A particle in a polyomino of 22 squares

A · · · · ·
B C · · · ·
D E F G H I
J K L M N ·
O P Q R S ·
T · · U V ·

A to V are unit squares. Bound the lowest eigenvalue λ of the continuum −∇² in the lettered region, with ψ = 0 on its walls. How much does λ rise when one square is removed?

Bounds, including those on each rise, are rounded outwards (lower ones down, upper ones up). Gaps and rises come from the printed bounds.

Enlarging the region lowers λ, so the enclosing 6×6 box gives λ ≥ π²(1/36 + 1/36) ≥ 0.5483. Rounding it into a disc of the same area 22 also lowers it (Faber–Krahn), so λ ≥ 2.4048²π/22 ≥ 0.8258. Along a wall-to-wall chord of length ℓ, the kinetic energy is at least π²/ℓ² per unit probability. Summed over the axis-parallel chords through a point, 1/ℓ² is 1/36 + 1/36 = 1/18 in D; 1/36 + 1/25 = 61/900 in J and O; 1/36 + 1/16 = 13/144 in E, G and H; 1/25 + 1/16 = 41/400 in K, M, N, P, R and S; 1/36 + 1/9 = 5/36 in F; 1/25 + 1/9 = 34/225 in L and Q; and no less in A, B, C, I, T, U and V. So λ ≥ π²/18 ≥ 0.5483.

The inscribed 5×3 rectangle DEFGHJKLMNOPQRS gives λ ≤ 34π²/225 ≤ 1.492. A better trial state mixes the normalized ground states of three rectangles, each extended by zero: u₁ on DEFGHJKLMNOPQRS (5×3, level 1.492), u₂ on BCDEJKOP (2×4, level 3.085) and u₃ on GHMNRSUV (2×4, level 3.085). Where they overlap, (∫uᵢuⱼ, ∫∇uᵢ·∇uⱼ) is (0.406, 0.411) for u₁u₂ and u₁u₃. These are rounded to the safe side, and ψ = 10u₁ + u₂ + u₃ has ∫ψ² ≥ 118.24 and ∫|∇ψ|² ≤ 171.81, so λ ≤ 1.454.

Hersch's method gives each shared edge its own number p, and adds p∫ψ² over that edge to the energy on one side and −p∫ψ² on the other, which changes nothing in total. Each square then separates into intervals with these Robin coefficients at their ends (∞ at walls), and λ is at least the lowest square's level. The table gives each interval's two coefficients and its ground state, with rounded constants and coordinates measured within the square, and adds up the exact levels, each rounded down.

square | x ends: ground state | y ends: ground state | level ≥
A | (∞, ∞): sin(πx) | (−2.94, ∞): sinh(2.92(1−y)) | 9.869 − 8.545 = 1.324
B | (∞, −0.45): sin(1.22x) | (−0.82, 2.94): sinh(0.414(1−y) + 0.14) | 1.479 − 0.172 = 1.307
C | (0.45, ∞): sin(1.81(1−x)) | (−1.59, ∞): sinh(1.41(1−y)) | 3.290 − 1.993 = 1.297
D | (∞, −0.67): sin(0.963x) | (−0.2, 0.82): cos(0.613y + 0.32) | 0.927 + 0.376 = 1.303
E | (0.67, 0.22): cos(0.889x − 0.65) | (−0.34, 1.59): sin(0.704(1−y) + 0.42) | 0.789 + 0.495 = 1.284
F | (−0.22, 0.22): exp(−0.22x) | (−0.51, ∞): sin(1.15(1−y)) | −0.049 + 1.333 = 1.284
G | (−0.22, 0.79): cos(0.576x + 0.36) | (−0.66, ∞): sin(0.976(1−y)) | 0.331 + 0.953 = 1.284
H | (−0.79, 2.94): sinh(0.318(1−x) + 0.11) | (−0.48, ∞): sin(1.19(1−y)) | −0.101 + 1.407 = 1.306
I | (−2.94, ∞): sinh(2.92(1−x)) | (∞, ∞): sin(πy) | −8.545 + 9.869 = 1.324
J | (∞, −0.81): sin(0.741x) | (0.63, 0.2): cos(0.860y − 0.63) | 0.548 + 0.740 = 1.288
K | (0.81, −0.17): cos(0.642x − 0.90) | (0.62, 0.34): cos(0.935y − 0.59) | 0.411 + 0.873 = 1.284
L | (0.17, 0.18): cos(0.583x − 0.28) | (0.52, 0.51): cos(0.973y − 0.49) | 0.340 + 0.947 = 1.287
M | (−0.18, 0.77): cos(0.613x + 0.29) | (0.35, 0.66): cos(0.956y − 0.35) | 0.375 + 0.913 = 1.288
N | (−0.77, ∞): sin(0.812(1−x)) | (0.2, 0.48): cos(0.792y − 0.25) | 0.659 + 0.627 = 1.286
O | (∞, −0.63): sin(1.02x) | (2.94, −0.63): sin(0.507y + 0.17) | 1.031 + 0.256 = 1.287
P | (0.63, −0.22): cos(0.488x − 0.91) | (∞, −0.62): sin(1.03y) | 0.238 + 1.057 = 1.295
Q | (0.22, −0.2): sinh(0.154x + 0.87) | (∞, −0.52): sin(1.14y) | −0.024 + 1.309 = 1.285
R | (0.2, 0.69): cos(0.885x − 0.22) | (1.67, −0.35): sin(0.711y + 0.40) | 0.782 + 0.505 = 1.287
S | (−0.69, ∞): sin(0.935(1−x)) | (0.89, −0.2): cos(0.643y − 0.94) | 0.874 + 0.414 = 1.288
T | (∞, ∞): sin(πx) | (∞, −2.94): sinh(2.92y) | 9.869 − 8.545 = 1.324
U | (∞, 0.65): sin(1.90x) | (∞, −1.67): sinh(1.52y) | 3.611 − 2.300 = 1.311
V | (−0.65, ∞): sin(0.990(1−x)) | (∞, −0.89): sin(0.568y) | 0.979 + 0.322 = 1.301

Hence λ ≥ 1.284, set by E, F, G and K. Subdividing tightens this. Each row below uses the optimal p on its grid for the lower bound, and Rayleigh–Ritz with piecewise biquadratic functions for the upper one. Graded parts grow as 1:3:5:… from both ends.

parts per side | numbers p | functions | lower | upper | gap/upper | time
1 | 31 | 63 | 1.288 | 1.351 | 4.7% | 10 ms
2 equal | 150 | 301 | 1.313 | 1.344 | 2.3% | 30 ms
4 equal | 652 | 1305 | 1.327 | 1.342 | 1.1% | 70 ms
8 equal | 2712 | 5425 | 1.3345 | 1.3403 | 0.43% | 0.3 s
8 graded | 2712 | 5425 | 1.3366 | 1.3399 | 0.25% | 0.3 s
16 graded | 11056 | 22113 | 1.33883 | 1.33972 | 0.066% | 1.6 s

The certificate's 1.284 closes 89% of the gap between Faber–Krahn's 0.8258 and the upper bound 1.33972.

Removing a square can only raise λ. The same method encloses the new level, here for seven of the squares, favouring the well-occupied ones, beside the (uncertified) probability that each held before. Rises are measured from [1.33883, 1.33972].

removed | probability | lower | upper | rise
E | 7.3% | 1.710 | 1.713 | 27% to 28%
F | 6.9% | 2.039 | 2.045 | 52% to 53%
G | 4.3% | 1.693 | 1.698 | 26% to 27%
J | 3.0% | 1.538 | 1.541 | 14% to 16%
K | 15% | 1.895 | 1.898 | 41% to 42%
L | 20% | 2.806 | 2.813 | 109% to 111%
M | 14% | 1.890 | 1.893 | 41% to 42%